A moment bootstrap for the Hubbard model with exchange on the decorated honeycomb lattice at n = 1

Spin-½ electrons move on an infinite two-dimensional lattice with sites A, B, C, D and E in each cell. Each cell's bonds, with the far end's cell offset in brackets, are A–C, B–C, B–D, B–E, D–A(1,0), E–A(0,1). Coordination numbers are 3 for A and B, and 2 for C, D and E.

  H = Σ_bonds [−t T_ij + J S_i·S_j] + Σ_sites (U/2) q_i²,

with T_ij = Σ_σ (c†_iσ c_jσ + h.c.), q_i = n_i − 1 and S_i the spin at i. Here t = 1, J = −0.4 and U = 8. There is n = 1 electron per site, and e is the ground-state energy per site. Which families of operators raise the lower bound on e most?

Bounds on e are rounded outwards (lower ones down, upper ones up). Gaps and percentages come from the rounded bounds.

For any operators O_a, the matrix ⟨O_a† O_b⟩ is positive semidefinite. The expectation values (moments) of a ground state averaged over the symmetries of H, particle–hole included, obey this. So the least energy of all symmetric moments that do, and that have the given density, is a lower bound, which a sum of squares certifies. Sites are named by position, so B10 is site B of cell (1,0). The equations of motion
  [c↑(A11), H] = −[c↑(D01) + c↑(E10) + c↑(C11)] + 8(n↓(A11) − ½) c↑(A11) − 0.2([S(D01) + S(E10) + S(C11)]·σ c(A11))↑,
  [c↑(C00), H] = −[c↑(A00) + c↑(B00)] + 8(n↓(C00) − ½) c↑(C00) − 0.2([S(A00) + S(B00)]·σ c(C00))↑
suggest which O to try, with σ the Pauli matrices.

Positive density matrices on single bonds, kept throughout, give e ≥ −0.8321. At that optimum the amplitudes g = ⟨c†_i↑ c_j↑⟩ around site A have Σg² = 3 × 0.3984² ≈ 0.476, above Pauli's limit ⟨n↑⟩(1 − ⟨n↑⟩) = 0.500 × 0.500 ≈ 0.250. Operators are taken from windows: those of radius 0 to 5, counted in bonds, around the sites A00 C00 hold 2, 5, 9, 15, 23 and 35 sites. Taking as O every c_i and c†_i in the largest window gives −0.6636. That optimum has Σg² = 3 × 0.273² ≈ 0.224. The site is empty, spin up, spin down or doubly occupied with probabilities 0.047, 0.453, 0.453 and 0.047, for which Cauchy–Schwarz allows 0.453(√0.047 + √0.047)² ≈ 0.085, so no state has these moments. Adding b_iσ = (2n_i,−σ − 1)c_iσ gives −0.4061. With windows of radius 0, 1, 2, 3 and 5 this bound is −0.8321, −0.4165, −0.4075, −0.4062 and −0.4061.

Upper bounds come from trial states. Uncorrelated sites, filled at random so as to minimize just the on-site terms, have energy 0. A Hartree–Fock state (local spins up to 0.47, a net spin of 0.10 per site) gives e ≤ −0.1804. Separate strips holding 17/18 of the bonds, in matrix-product states of bond dimension 120, give e ≤ −0.1852. A gap is the distance from a lower bound to −0.1852, relative to the energy 0.1852 gained over the uncorrelated sites.

Each round now tries every remaining family and keeps the best. One-site operators fill the window of radius 4, and the others that of radius 3, which has 14 bonds. Here a pair i, j is a bond; a triple i, j, k is any three connected sites; l is two bonds from i. Adjoints and all spin components are included. The 4-site ρ is the density matrix of the sites B00 C00 D00 E00. A ground state also has ⟨[H, O]⟩ = 0, which is tried for number-conserving O of low degree whose equation needs no new moments. Trials above a size limit were skipped. Each entry is the rise of the rounded lower bound, in percent of the distance 0.2209 from −0.4061 to the upper bound, and 0 stands for anything under 0.05.
family | new moments at first | round 1 | round 2 | round 3 | round 4 | round 5
{n_i, n_i², S_i, c†_i c_j} | 175 | 39.6 | 0 | 0.3 | not tried | not tried
{c_i c_i, c_i c_j} | 60 | 39.6 | 0 | 0.6 | 0.5 | not tried
q_i c_j | 106 | 26.1 | 1.9 | 4.3 | kept | kept
S_i c_j | 128 | 70.0 | kept | kept | kept | kept
c†_i c_j c_j | 106 | 25.2 | 1.3 | 2.3 | not tried | not tried
S_i S_j | 49 | 0 | 0 | 0 | 0 | not tried
q_i b_j | 106 | 16.0 | 0.7 | 1.0 | not tried | not tried
c†_i c_j c_k | 753 | 3.3 | 3.7 | kept | kept | kept
S_i c_l | 190 | 3.8 | 2.9 | not tried | not tried | not tried
4-site ρ | 105 | 43.8 | 0.6 | 0.9 | 0.8 | kept
⟨[H, O]⟩ = 0 | 0 | no equations | 0 | 0.8 | 0.5 | 0.5
Once c†_i c_j c_k is in, the gain from q_i c_j grows from 1.9% to 4.3%. Most of what 4-site ρ offered in round 1 is also supplied by S_i c_j. Most of what {n_i, n_i², S_i, c†_i c_j} offered in round 1 is also supplied by S_i c_j.

In the ladder each row adds to those above it. The last columns are some uncertified means at one optimum. Sums and limits use their unrounded values.
added | moments | largest matrix | seconds for this solve alone | lower bound | gap | q_i² on A and B | q_i² on C, D and E | T_ij | S_i·S_j | Σg² | its Cauchy–Schwarz limit
bonds only | 8 | 4 | <0.1 | −0.8321 | 349% | 0.198 | 0.198 | 1.594 | −0.602 | 0.476 | 0.159
c_i | 22 | 35 | <0.1 | −0.6636 | 258% | 0.093 | 0.093 | 1.094 | −0.575 | 0.224 | 0.085
b_i | 64 | 70 | <0.1 | −0.4061 | 119% | 0.118 | 0.083 | 0.731 | −0.175 | 0.100 | 0.104
S_i c_j | 192 | 98 | 0.1 | −0.2514 | 36% | 0.115 | 0.088 | 0.630 | −0.228 | 0.075 | 0.102
c†_i c_j c_k | 1199 | 200 | 4 | −0.2433 | 31% | 0.118 | 0.086 | 0.640 | −0.269 | 0.077 | 0.104
q_i c_j | 1511 | 228 | 5 | −0.2339 | 26% | 0.118 | 0.086 | 0.637 | −0.283 | 0.076 | 0.104
4-site ρ | 1597 | 228 | 7 | −0.2321 | 25% | 0.118 | 0.086 | 0.637 | −0.287 | 0.076 | 0.104
⟨[H, O]⟩ = 0 | 1597 | 228 | 7 | −0.2309 | 25% | 0.121 | 0.084 | 0.637 | −0.287 | 0.076 | 0.106
A spin with three neighbours has Σ_j S_i·S_j ≥ −1.25. In the row 'c_i', site A holds a spin with probability 0.906, which allows −1.133, yet the sum is −1.724. The later rows respect this to 0.01 at that site.

From the bound −0.2309 after round 5, leaving out S_i c_j costs 0.0249; c_i costs 0.0201; b_i costs 0.0176; q_i c_j costs 0.0090; c†_i c_j c_k costs 0.0087; 4-site ρ costs 0.0019; ⟨[H, O]⟩ = 0 costs 0.0012.

The gap 0.0457 of the best bound splits among the terms of H by the difference of their uncertified means:
term | coefficient per site | mean in the bound | in the best trial state | part of the gap
q_i² on A and B | 1.6 | 0.121 | 0.102 | −0.030
q_i² on C, D and E | 2.4 | 0.084 | 0.071 | −0.031
T_ij | −1.2 | 0.637 | 0.557 | 0.096
S_i·S_j | −0.48 | −0.287 | −0.310 | 0.011

Result: −0.2309 ≤ e ≤ −0.1852, a gap of 25%. The best mean-field energy found, −0.1804, is too high by 0.0048 to 0.0505.